Sums of squares for a spin-½ chain with XXZ, ZXX, XZ and ZX terms

Each site n ∈ ℤ has a spin ½, with Pauli matrices Xₙ, Yₙ, Zₙ, and

H = Σₙ [XₙXₙ₊₁Zₙ₊₂ + ZₙXₙ₊₁Xₙ₊₂ + 1.5 (XₙZₙ₊₁ + ZₙXₙ₊₁)].

Bound the ground-state energy per site, e, by writing H as a constant plus squares.

Bounds are rounded outwards (lower ones down, upper ones up). Gaps come from the printed numbers.

Term by term, e ≥ −5. Anticommuting terms do better, with a term shared among its translates where that helps: (0.75X₁Z₂ + X₂X₃Z₄ + 0.75X₂Z₃)² = 2.125 and (Z₁X₂X₃ + 0.75Z₂X₃ + 0.75Z₃X₄)² = 2.125, so e ≥ −√2.125 − √2.125 ≥ −2.916.

A square A†A has a nonnegative mean, and a Pauli string's lies in [−1, 1]. Write ≃ for equality once summed over translates.
A = 11 − X₃ + Z₃ + 6Z₂X₃ + 5Z₃X₄ + 5Z₁X₂X₃ + 2Z₃X₄X₅ has A†A = 213 − 12Z₂ − 22X₃ + 22Z₃ + 10X₄ + 20X₅ − 10Z₁X₂ + 132Z₂X₃ + 110Z₃X₄ + 4X₄X₅ + 110Z₁X₂X₃ + 44Z₃X₄X₅ ≃ 213 + 8X₁ + 10Z₁ + 4X₁X₂ + 232Z₁X₂ + 154Z₁X₂X₃.
B = 6 − 3X₂ + iY₃ − 3Z₃ + 4X₁Z₂ + 4X₂Z₃ + 2X₂X₃Z₄ has B†B = 91 − 60X₂ − 6X₃ − 60Z₃ + 48X₁Z₂ + 8X₂X₃ + 66X₂Z₃ − 12X₃Z₄ − 24X₁Z₂Z₃ + 24X₂X₃Z₄ − 4X₂Z₃Z₄ ≃ 91 − 66X₁ − 60Z₁ + 8X₁X₂ + 102X₁Z₂ + 24X₁X₂Z₃ − 28X₁Z₂Z₃.
C = 10 − X₃ + Z₃ − iY₄ + 4X₂Z₃ + 6X₃Z₄ + 3X₁X₂Z₃ + 4X₃X₄Z₅ has C†C = 180 + 24X₁ + 8X₂ − 20X₃ + 20Z₃ − 12Z₄ + 6X₁X₂ + 80X₂Z₃ − 12X₃X₄ + 120X₃Z₄ − 8X₄Z₅ + 60X₁X₂Z₃ + 80X₃X₄Z₅ + 8X₃Z₄Z₅ ≃ 180 + 12X₁ + 8Z₁ − 6X₁X₂ + 192X₁Z₂ + 140X₁X₂Z₃ + 8X₁Z₂Z₃.
The summand of H is then ≃ 0.00647 A†A + 0.002 B†B + 0.00676 C†C − 2.77691 − 0.00088 X₁ + 0.00122 Z₁ − 0.00132 X₁X₂ − 0.00192 X₁Z₂ − 0.00104 Z₁X₂ + 0.0056 X₁X₂Z₃ + 0.00192 X₁Z₂Z₃ + 0.00362 Z₁X₂X₃, so e ≥ −2.79443, after subtracting the sizes of the leftover strings.

Matrix-product states of bond dimension χ give e ≤ −2.596 (χ = 2), −2.6097 (χ = 4) and −2.6109 (χ = 8 to 32). From its unrounded means, the best has ⟨A†A⟩ = 13.2, ⟨B†B⟩ = 4.4 and ⟨C†C⟩ = 11.16. With their weights these contribute 0.085 + 0.009 + 0.075 = 0.169 to its excess of about 0.184 over −2.79443, and the leftover strings the rest. The best product state found has −2.2328, which puts the correlation energy at about 0.3781. Gaps to −2.6109 below are fractions of that.

A semidefinite program finds the best squares built from all strings, of limited length, in a window of sites, with leftover terms of H bounded by their size:

most factors | most sites spanned | window | strings | e ≥ | gap | time
1 | 1 | 4 | 13 | −5 | 632% | 0.02 s
1 | 1 | 12 | 37 | −5 | 632% | 0.02 s
2 | 2 | 4 | 40 | −2.740 | 34% | 0.03 s
2 | 2 | 10 | 112 | −2.671 | 16% | 0.3 s
2 | 3 | 6 | 100 | −2.629 | 4.8% | 0.2 s
3 | 3 | 4 | 112 | −2.662 | 14% | 0.1 s
3 | 3 | 6 | 208 | −2.6197 | 2.3% | 2 s
2 | 3 | 10 | 184 | −2.6193 | 2.2% | 2 s

So −2.6193 ≤ e ≤ −2.6109. The lower bound comes from the row (2, 3, 10), by a separate certificate that is not printed. The row (2, 3, 6) falls from −2.629 to −2.637 when the squares may not use Xₙ anywhere, −2.635 without Zₙ, −2.633 without YₙXₙ₊₁, −2.633 without XₙYₙ₊₁, −2.632 without Yₙ, −2.631 without XₙZₙ₊₁, −2.631 without ZₙXₙ₊₁ and −2.631 without ZₙZₙ₊₁. Other strings, which it uses no more than these, were not tested.

uncertified mean | best row's optimum | trial state
XₙXₙ₊₁Zₙ₊₂ | −0.429 | −0.422
ZₙXₙ₊₁Xₙ₊₂ | −0.429 | −0.422
XₙZₙ₊₁ | −0.587 | −0.589
ZₙXₙ₊₁ | −0.587 | −0.589
Xₙ | 0.644 | 0.660
Zₙ | −0.474 | −0.494
XₙXₙ₊₁ | 0.345 | 0.363
XₙZₙ₊₁Zₙ₊₂ | 0.181 | 0.192